Bounds on ⟨p₁·p₂⟩ and ⟨1/r₁₂⟩ in the lowest S state of charges −1, −1, +2 with masses 3, 2, ∞

Particles 1, 2 and 3 have charges −1, −1, +2 and masses 3, 2, ∞, and move in continuous space. With ħ = 1,
H = p₁²/6 + p₂²/4 − 2/r₁ − 2/r₂ + 1/r₁₂,
where r₁ and r₂ are measured from particle 3.
The S sector has L = 0 and even parity. Enclose ⟨p₁·p₂⟩ and ⟨1/r₁₂⟩ in the lowest S state of the exact problem.

Bounds and intervals are rounded outwards (lower ends down, upper ends up), but coefficients to the nearest. Percentages come from the printed bounds.

Let E(h) be the sector's lowest level for H + hO. The exact state of H is a trial function for it, so E(h) ≤ E(0) + h⟨O⟩, and for h > 0
(E(h) − E(0))/h ≤ ⟨O⟩ ≤ (E(0) − E(−h))/h.
Both sides need lower bounds on E(±h), but only an upper bound on E(0), which Rayleigh–Ritz gives. The lower bounds are Temple's E ≥ ⟨H⟩ − σ²/(ρ − ⟨H⟩), with σ² the variance of Lehmann's optimal function. The number ρ bounds the second level of H ± hO from below. It comes from a comparison atom with a fixed centre, by Bazley's projection, which replaces 1/r₁₂ by the inverse of the matrix of r₁₂ on a few hydrogenic states. If each energy is enclosed to within δ, then for small h the interval's width is about |E″|h + 2δ/h, and the two errors balance at h = √(2δ/|E″|).

O = p₁·p₂ in the S state. The functions are
ψ = P(Ω) exp(−6r₁ − 4.7r₂) + P(Ω − 1) exp(−10r₁ − 10r₂),
where each P(n) is any polynomial of degree n in r₁, r₂, r₁₂ (absent for n < 0).
h | ⟨O⟩ at Ω = 3 (30 terms, 0.2 s) | ⟨O⟩ at Ω = 4 (55 terms, 0.6 s) | ⟨O⟩ at Ω = 6 (140 terms, 8 s)
0.03 | [0.3, 1.5] | [0.57, 1.04] | [0.59, 0.99]
0.009 | [0.1, 1.6] | [0.65, 0.94] | [0.72, 0.85]
0.003 | [−1.1, 2.7] | [0.55, 1.03] | [0.762, 0.810]
0.0009 | [−6, 7] | [0.1, 1.5] | [0.765, 0.806]
0.0003 | [−17, 19] | [−1.3, 2.9] | [0.741, 0.831]
0.00009 | [−58, 59] | [−6, 8] | [0.64, 0.93]
At h = −0.0009, |p₁·p₂| ≤ (p₁² + p₂²)/2 gives H + hO ≥ 0.16622p₁² + 0.24955p₂² − 2/r₁ − 2/r₂ + 1/r₁₂ (coefficients rounded). Without the repulsion its second level is 1s2s at −7.018, and projecting on 7 states gives −6.345, which rounds down to ρ = −6.35. The last column's entry at h = 0.0009 comes from E(−0.0009) ≥ −7.4342617, E(0) ≤ −7.4335365 and E(0.0009) ≥ −7.4328475, and the others likewise from bounds that aren't shown. The Ritz functions themselves give ⟨O⟩ = 0.793, 0.786 and 0.785, uncertified. Second differences of Ritz values give |E″| ≈ 13, so the balance predicts h ≈ 0.0097 at Ω = 4 (δ = 6.1e-4) and h ≈ 0.0014 at Ω = 6 (δ = 1.3e-5), and is quoted only where it fits the table.

O = 1/r₁₂ in the S state.
h | ⟨O⟩ at Ω = 3 (30 terms, 0.3 s) | ⟨O⟩ at Ω = 4 (55 terms, 0.9 s) | ⟨O⟩ at Ω = 6 (140 terms, 7 s)
0.1 | [2.01, 2.23] | [2.08, 2.19] | [2.092, 2.186]
0.03 | [1.93, 2.32] | [2.103, 2.173] | [2.125, 2.154]
0.01 | [1.5, 2.7] | [2.07, 2.21] | [2.133, 2.146]
0.003 | [0.3, 3.9] | [1.93, 2.35] | [2.134, 2.146]
0.001 | [−4, 8] | [1.5, 2.8] | [2.126, 2.153]
0.0003 | [−16, 20] | [0.1, 4.2] | [2.097, 2.182]
At h = −0.003, H + hO = (1/6)p₁² + 0.25p₂² − 2/r₁ − 2/r₂ + 0.997/r₁₂. Without the repulsion its second level is 1s2s at −7.000, and projecting on 7 states gives −6.330, so ρ = −6.33. The last column's entry at h = 0.003 comes from E(−0.003) ≥ −7.439972209, E(0) ≤ −7.433536549 and E(0.003) ≥ −7.427134544, and the others likewise from bounds that aren't shown. The Ritz functions themselves give ⟨O⟩ = 2.147, 2.141 and 2.140, uncertified. Second differences of Ritz values give |E″| ≈ 0.93, so the balance predicts h ≈ 0.036 at Ω = 4 (δ = 6.1e-4) and h ≈ 0.0053 at Ω = 6 (δ = 1.3e-5), and is quoted only where it fits the table.

What follows, from the best two ends in each table.
0.765 ≤ ⟨p₁·p₂⟩ ≤ 0.806, a width of 5.2% of its midpoint. The two momenta are provably positively correlated.
2.134 ≤ ⟨1/r₁₂⟩ ≤ 2.146, a width of 0.56% of its midpoint. By Jensen's inequality ⟨r₁₂⟩ ≥ 0.465.